Casimir inequalities for a spin-(½, ½, 1, ½, 2) Heisenberg branched chain with five sites and one pendant spin per cell

Each cell n ∈ ℤ has spins aₙ, bₙ, cₙ, dₙ and fₙ of lengths ½, ½, 1, ½ and 2 (ħ = 1), and

H = Σₙ [aₙ·bₙ + aₙ·cₙ + cₙ·aₙ₊₁ + bₙ·dₙ + dₙ·fₙ].

Bound the ground-state energy per cell, e, in exact rationals by adding angular momenta.

Bounds and percentage ranges are rounded outwards (lower ends down, upper ends up), but a fraction's decimal after ≈ is rounded to the nearest. The gap and percentages come from the printed bounds.

Averaged over n, let x = ⟨aₙ·bₙ⟩, y = ⟨aₙ·cₙ + cₙ·aₙ₊₁⟩/2, z = ⟨bₙ·dₙ⟩ and u = ⟨dₙ·fₙ⟩, so that e = x + 2y + z + u. A block here is two groups of spins, with one coupling inside each and one between them. The pairs in a group of total length A add up to [A(A + 1) − Σs(s + 1)]/2, and groups of lengths A ≥ B have a scalar product in [−B(A + 1), AB]. A block's lowest level, averaged over its images under the lattice's symmetries, is a linear inequality on the means, and a linear program combines these.

Single bonds give x ≥ −3/4, y ≥ −1, z ≥ −3/4 and u ≥ −3/2, so e ≥ −3/4 − 2 − 3/4 − 3/2 = −5.

Blocks of three spins:
- a₁·(b₁ + c₁) ≥ −½×(3/2 + 1), so x + y ≥ −5/4 (the last optimum had −7/4).
- a₂·(c₁ + c₂) ≥ −½×(2 + 1), so y ≥ −3/4 (was −1).
- d₁·(b₁ + f₁) ≥ −½×(5/2 + 1), so z + u ≥ −7/4 (was −9/4).
Then e = (x + y) + y + (z + u) ≥ −5/4 − 3/4 − 7/4 = −15/4 = −3.75. An optimal point is x = −1/2, y = −3/4, z = −1/2, u = −5/4.

Blocks of four spins:
- a₂·(c₁ + b₂ + c₂) ≥ −½×(5/2 + 1), so x + 2y ≥ −7/4 (was −2).
Then e = (x + 2y) + (z + u) ≥ −7/4 − 7/4 = −7/2 = −3.5. An optimal point is x = −1/4, y = −3/4, z = −3/4, u = −1. Such blocks of five or six gain nothing in x, y, z and u alone.

All two-group blocks of up to six among seven consecutive spins (ordered a₁, b₁, c₁, d₁, f₁, a₂, …), with 25 unknowns, stay at −7/2.

From above, take products of blocks in which two groups at full length are coupled to their least total spin. The projection theorem gives the moments, and a bond between blocks has their product. Periods of 1 and 2 cells were searched.
- Single spins, repeated every cell: point a₁, d₁ up and b₁, c₁, f₁ down. Then x = −1/4, y = −1/2, z = −1/4 and u = −1, so e ≤ −5/2 = −2.5.
- Pairs, repeated every cell: couple f₁ with d₁ to total spin 3/2, pointing down, so that ⟨d₁·f₁⟩ = −3/2, ⟨fᶻ₁⟩ = −9/5 and ⟨dᶻ₁⟩ = 3/10; point a₁ up and b₁, c₁ down. Then x = −1/4, y = −1/2, z = −3/20 and u = −3/2, so e ≤ −29/10 = −2.9.
- Up to five spins, repeated every two cells: couple b₁ + f₁ (spin 5/2) with d₁ to total spin 2, pointing down, so that ⟨b₁·d₁⟩ = −7/20, ⟨d₁·f₁⟩ = −7/5, ⟨bᶻ₁⟩ = −7/15, ⟨fᶻ₁⟩ = −28/15 and ⟨dᶻ₁⟩ = 1/3; couple c₁ + b₂ + c₂ (spin 5/2) with a₂ to total spin 2, pointing down, so that, for example, ⟨a₂·b₂⟩ = −7/20, ⟨c₁·a₂⟩ = −7/10, ⟨bᶻ₂⟩ = −7/15, ⟨cᶻ₁⟩ = −14/15 and ⟨aᶻ₂⟩ = 1/3; couple f₂ with d₂ to total spin 3/2, pointing down, so that ⟨d₂·f₂⟩ = −3/2, ⟨fᶻ₂⟩ = −9/5 and ⟨dᶻ₂⟩ = 3/10; point a₁ up. Then x = (−7/30 − 7/20)/2 = −7/24, y = (−2×7/15 − 2×7/10)/4 = −7/12, z = (−7/20 − 7/50)/2 = −49/200 and u = (−7/5 − 3/2)/2 = −29/20, so e ≤ −473/150 ≈ −3.1533.

Numerically, locally translation-invariant density matrices on 9 spins certify e ≥ −3.473 (1 s for the best cluster tried), and a matrix-product state of bond dimension 32 certifies e ≤ −3.438 (1 s). The gap between the rational bounds −7/2 and −473/150 is 0.347, about 10% of |e| ≈ 3.438. By the numerical bounds, the rational lower bound's own error is 7 to 18% of that gap.

The matrix-product state has x = −0.330, y = −0.685, z = −0.313 and u = −1.424 (uncertified). Its excess over −7/2, which includes its own error, is the sum of each inequality's slack times its multiplier:

inequality | slack | multiplier | product
x + 2y ≥ −7/4 | 0.050 | 1 | 0.050
z + u ≥ −7/4 | 0.013 | 1 | 0.013

These products, from the rounded means, add up to 0.063.

With coupling J on the u bonds, e = x + 2y + z + Ju. The inequalities above give:

J | optimal x, y, z, u | e ≥
0 to 1 | −1/4, −3/4, −3/4, −1 | −5/2 − J
1 to 4 | −3/4, −1/2, −1/4, −3/2 | −2 − (3/2)J